Closed-form bounds for a benzenoid C₃₁H₁₇ radical of eight rings in the Hubbard model

The molecule is C₃₁H₁₇, with the SMILES [CH]1C=Cc2c3ccc4cccc5c6ccccc6c(c6c2c1cc1ccccc16)c3c45. Its 31 carbons, numbered in that order, have one π orbital each, and the 38 bonds are 1–2–…–29, 30–31, 1–22, 4–21, 5–30, 8–31, 12–31, 13–18, 19–30, 20–29 and 24–29. The Hamiltonian is H = −t Σ hᵢⱼ + U Σ nᵢ↑nᵢ↓, where hᵢⱼ = Σσ (c†ᵢσ cⱼσ + h.c.) hops along a bond. Here t = 1 and U = 12, so energies are in units of t.

We bracket E₀, the lowest energy of this finite lattice model with 31 π electrons, from the bond graph and its spectrum. Working figures are rounded, while bounds come from interval arithmetic.

Bounds are rounded outwards (lower ones down, upper ones up), and working figures to the nearest. Gaps and percentages come from the printed bounds.

The graph is bipartite, with the 16 atoms 1, 3, 5, 7, 9, 11, 13, 15, 17, 19, 21, 23, 25, 27, 29 and 31 on one sublattice and 15 on the other, so by Lieb's theorem the ground state has spin 1/2. Its adjacency matrix A has one zero eigenvalue, and the others are ±x, where y = x² solves y¹⁵ − 38y¹⁴ + 644y¹³ − … − 5866 = 0. So x = 2.67856, 2.39609, 2.15411, 2.03185, 1.83662, 1.60629, 1.46594, 1.36151, 1.24583, 1.12280, 1 (twice), 0.85132, 0.73748 and 0.52725. Dropping the repulsion gives E₀ ≥ −2Σx ≥ −44.032.

At half filling the repulsion equals 6Σ(nᵢ − 1)². Shared equally among each atom's bonds, it leaves 38 dimers, whose lowest states are singlets at w/2 − √(w²/4 + 4), with w the mean of 12/degree over the two ends.

degrees | bonds | w | energy ≥
2 and 2 | 11 | 6 | −0.6056
2 and 3 | 12 | 5 | −0.7016
3 and 3 | 15 | 4 | −0.8285

These add up to −27.5083. Give each atom all of its repulsion and half of each hop. Its d neighbours act as one orbital with hopping √d/2, so that star's lowest energy is 3 − √(9 + d). With 17 of degree 2 and 14 of degree 3, E₀ ≥ −17×0.3167 − 14×0.4642 = −11.8827.

Langer and Mattis's bound splits H − 93 by spin, into two copies of Tσ + 3Σsᵢ(nᵢσ − ½), where Tσ is one spin's hopping and sᵢ = 2nᵢ,−σ − 1 = ±1 is conserved. With s the diagonal matrix of those signs, each is at least −½tr√(A² + 9 − 3(As + sA)). Changing sign on one sublattice reverses only the last term, so by concavity it can be dropped:
E₀ ≥ 93 − tr√(A² + 9) ≈ 93 − 2(4.0218 + 3.8394 + 3.6933 + 3.6233 + 3.5176 + 3.4030 + 3.3390 + 3.2945 + 3.2484 + 3.2032 + 2×3.1623 + 3.1185 + 3.0893 + 3.0460) − 3 = −11.5238, and the certified bound is E₀ ≥ −11.524.

For upper bounds, let the two spins fill the negative levels of −A with opposite staggered potentials ±Δ. At Δ = 5.8, with ω = √(x² + Δ²), each eigenvalue ±x contributes −x²/ω to the hopping energy and Δ/ω to the total staggered moment.

x | eigenvalues | ω | x²/ω | Δ/ω
2.67856 | 2 | 6.38864 | 1.12304 | 0.90786
2.39609 | 2 | 6.27545 | 0.91487 | 0.92424
2.15411 | 2 | 6.18710 | 0.74998 | 0.93743
2.03185 | 2 | 6.14560 | 0.67177 | 0.94376
1.83662 | 2 | 6.08385 | 0.55445 | 0.95334
1.60629 | 2 | 6.01832 | 0.42872 | 0.96372
1.46594 | 2 | 5.98239 | 0.35922 | 0.96951
1.36151 | 2 | 5.95766 | 0.31115 | 0.97354
1.24583 | 2 | 5.93229 | 0.26163 | 0.97770
1.12280 | 2 | 5.90768 | 0.21340 | 0.98177
1.00000 | 4 | 5.88558 | 0.16991 | 0.98546
0.85132 | 2 | 5.86215 | 0.12363 | 0.98940
0.73748 | 2 | 5.84670 | 0.09302 | 0.99201
0.52725 | 2 | 5.82392 | 0.04773 | 0.99589
0.00000 | 1 | 5.80000 | 0.00000 | 1.00000

The hopping energy is −12.38486, and the moment per atom is m = 0.966522. Each atom's double occupancy is (1 − mᵢ²)/4, and uneven moments only lower the total, so this spin-density wave's repulsion is at most 93(1 − m²) ≈ 6.12268, and E₀ ≤ −6.262. A self-consistent unrestricted determinant reaches −6.266.

A product of singlets puts the six-electron ground state on the hexagons {1, 2, 3, 4, 21, 22}, {5, 6, 7, 8, 30, 31}, {13, 14, 15, 16, 17, 18} and {24, 25, 26, 27, 28, 29} (at most −1.3998 each) and the two-electron one on 9–10, 11–12 and 19–20 (6 − √40 = −0.3246 each), and leaves one electron on atom 23. The other 11 bonds average to zero, so E₀ ≤ −6.572.

With the product of singlets, −11.524 ≤ E₀ ≤ −6.572, a gap of 75% of that state's binding energy from separate atoms. The ground state is also a trial state at any other U′, with energy E₀ + (U′ − 12)D, where D = Σ⟨nᵢ↑nᵢ↓⟩. Langer and Mattis's bound is −19.310 at U′ = 6 and −3.956 at U′ = 38, so (−3.956 + 6.572)/26 ≤ D ≤ (−6.572 + 19.310)/6. The mean double occupancy D/31 therefore lies between 0.003 and 0.069.